Temple and Lehmann bounds for the Hulthén potential in the p wave

In the continuum in three dimensions, H = −½∇² + V(r) in atomic units, with V(r) = −0.01/(e^(0.01r) − 1). Bound the lowest level E with ℓ = 1, using N-term polynomials in r times r² e^(−0.5r) or in r² times r² e^(−0.05r²) as reduced radial functions. Errors are relative to the binding energy.

Bounds are rounded outwards (lower ones down, upper ones up), and Temple's parameter ρ is rounded down. Errors and the gap come from the printed numbers; errors marked "under" are worst cases, rounded up.

Temple's bound, E ≥ ⟨H⟩ − σ²/(ρ − ⟨H⟩) with σ² = ⟨H²⟩ − ⟨H⟩², follows from (H − E)(H − ρ) ≥ 0. It needs a ρ above ⟨H⟩ and no higher than the rest of this sector's spectrum. Interval arithmetic shows V ≥ −1/r. That Coulomb potential, a constant plus ½[−b/r] with b = 2, adds ½[−b²/(2n + 4)²] to that constant for n nodes. It therefore has its second level at ½[−(2/6)²] ≈ −0.05556, so take ρ = −0.056. For reference, node counting gives −0.120041669 < E < −0.120041667. The tables give the N-term Ritz upper bound, that state's variance and Temple bound, and Lehmann's lower bound. Brackets give errors from the middle of the node count's interval.

For u = r² e^(−0.5r), Hu/u = 1/r − 0.125 − 0.01/(e^(0.01r) − 1). ⟨1/r⟩ = 1/4 = 0.25 and ⟨1/(e^(0.01r) − 1)⟩ ≈ 24.504166375, so ⟨H⟩ ≈ −0.12004166375. The square is 1/r² − 0.25/r + 0.015625 + 0.0001/(e^(0.01r) − 1)² − 0.02/(r(e^(0.01r) − 1)) + 0.0025/(e^(0.01r) − 1), so ⟨H²⟩ ≈ 0.08333333 − 0.06250000 + 0.01562500 + 0.08087458 − 0.16418333 + 0.06126042 ≈ 0.01441000 and σ² ≈ 3.471×10⁻¹⁰, from unrounded values. Temple subtracts (3.471×10⁻¹⁰)/0.06404 ≈ 5.420×10⁻⁹.
With u normalized and ru added, the matrices of 1, H and H² are S ≈ [[1, 5], [5, 30]], H ≈ [[−0.120042, −0.60025], [−0.60025, −3.10175]] and G ≈ [[0.01441, 0.0720558], [0.0720558, 0.39567]]. From the unrounded entries, Ritz's equation is λ² + 0.1400999872λ + 0.002407834168 ≈ 0. Lehmann's bound, the best Temple bound in the span, is the root below ρ of det(G − ρH − λ(H − ρS)), here λ² − 0.04547841546λ − 0.01986930704 ≈ 0.
N | Ritz | its σ² | its Temple bound | Lehmann
1 | −0.1200416637 (under 5×10⁻⁶%) | 3.47×10⁻¹⁰ | −0.1200416692 (under 2×10⁻⁶%) | −0.1200416692 (under 2×10⁻⁶%)
2 | −0.1200416672 (under 2×10⁻⁶%) | 2.32×10⁻¹⁰ | −0.1200416709 (under 4×10⁻⁶%) | −0.1200416685 (under 2×10⁻⁶%)
3 | −0.1200416679 (under 1×10⁻⁶%) | 6.06×10⁻¹⁷ | −0.1200416680 (under 9×10⁻⁷%) | −0.1200416680 (under 9×10⁻⁷%)
At N = 3, the Ritz state's innermost 1% of probability carries 51% of σ², and its outermost 1% carries 17%.

For u = r² e^(−0.05r²), Hu/u = 0.25 − 0.005r² − 0.01/(e^(0.01r) − 1). ⟨r²⟩ = 25 and ⟨1/(e^(0.01r) − 1)⟩ ≈ 23.292286, so ⟨H⟩ ≈ −0.10792286. The square is 0.0625 − 0.0025r² + 0.000025r⁴ + 0.0001/(e^(0.01r) − 1)² − 0.005/(e^(0.01r) − 1) + 0.0001r²/(e^(0.01r) − 1), so ⟨H²⟩ ≈ 0.0625000 − 0.0625000 + 0.0218750 + 0.0643291 − 0.1164614 + 0.0463385 ≈ 0.0160812 and σ² ≈ 0.0044339. Temple subtracts 0.0044339/0.051923 ≈ 0.08539.
Adding r²u gives S ≈ [[1, 25], [25, 875]], H ≈ [[−0.107923, −2.75885], [−2.75885, −66.5275]] and G ≈ [[0.0160812, 0.36777], [0.36777, 10.9226]]. From the unrounded entries, Ritz's equation is λ² + 0.0920693λ − 0.00172574 ≈ 0. Lehmann's is λ² + 0.0320286λ − 0.0285719 ≈ 0.
N | Ritz | its σ² | its Temple bound | Lehmann
1 | −0.107 (11%) | 0.00443 | −0.194 (62%) | −0.194 (62%)
2 | −0.108 (10%) | 0.00427 | −0.191 (59%) | −0.186 (55%)
3 | −0.1163 (3.1%) | 0.00288 | −0.165 (37%) | −0.151 (26%)
4 | −0.1165 (3.0%) | 0.00289 | −0.165 (37%) | −0.150 (25%)
6 | −0.1184 (1.4%) | 0.00227 | −0.155 (29%) | −0.140 (17%)
8 | −0.11909 (0.79%) | 0.00186 | −0.149 (24%) | −0.135 (12%)
At N = 8 (1.8 s), the Ritz state's innermost 1% of probability carries 72% of σ², and its outermost 1% carries 2%.

With ρ = −0.056, the tables give at best −0.1200416680 ≤ E ≤ −0.1200416679, a gap of 8.3×10⁻⁸%.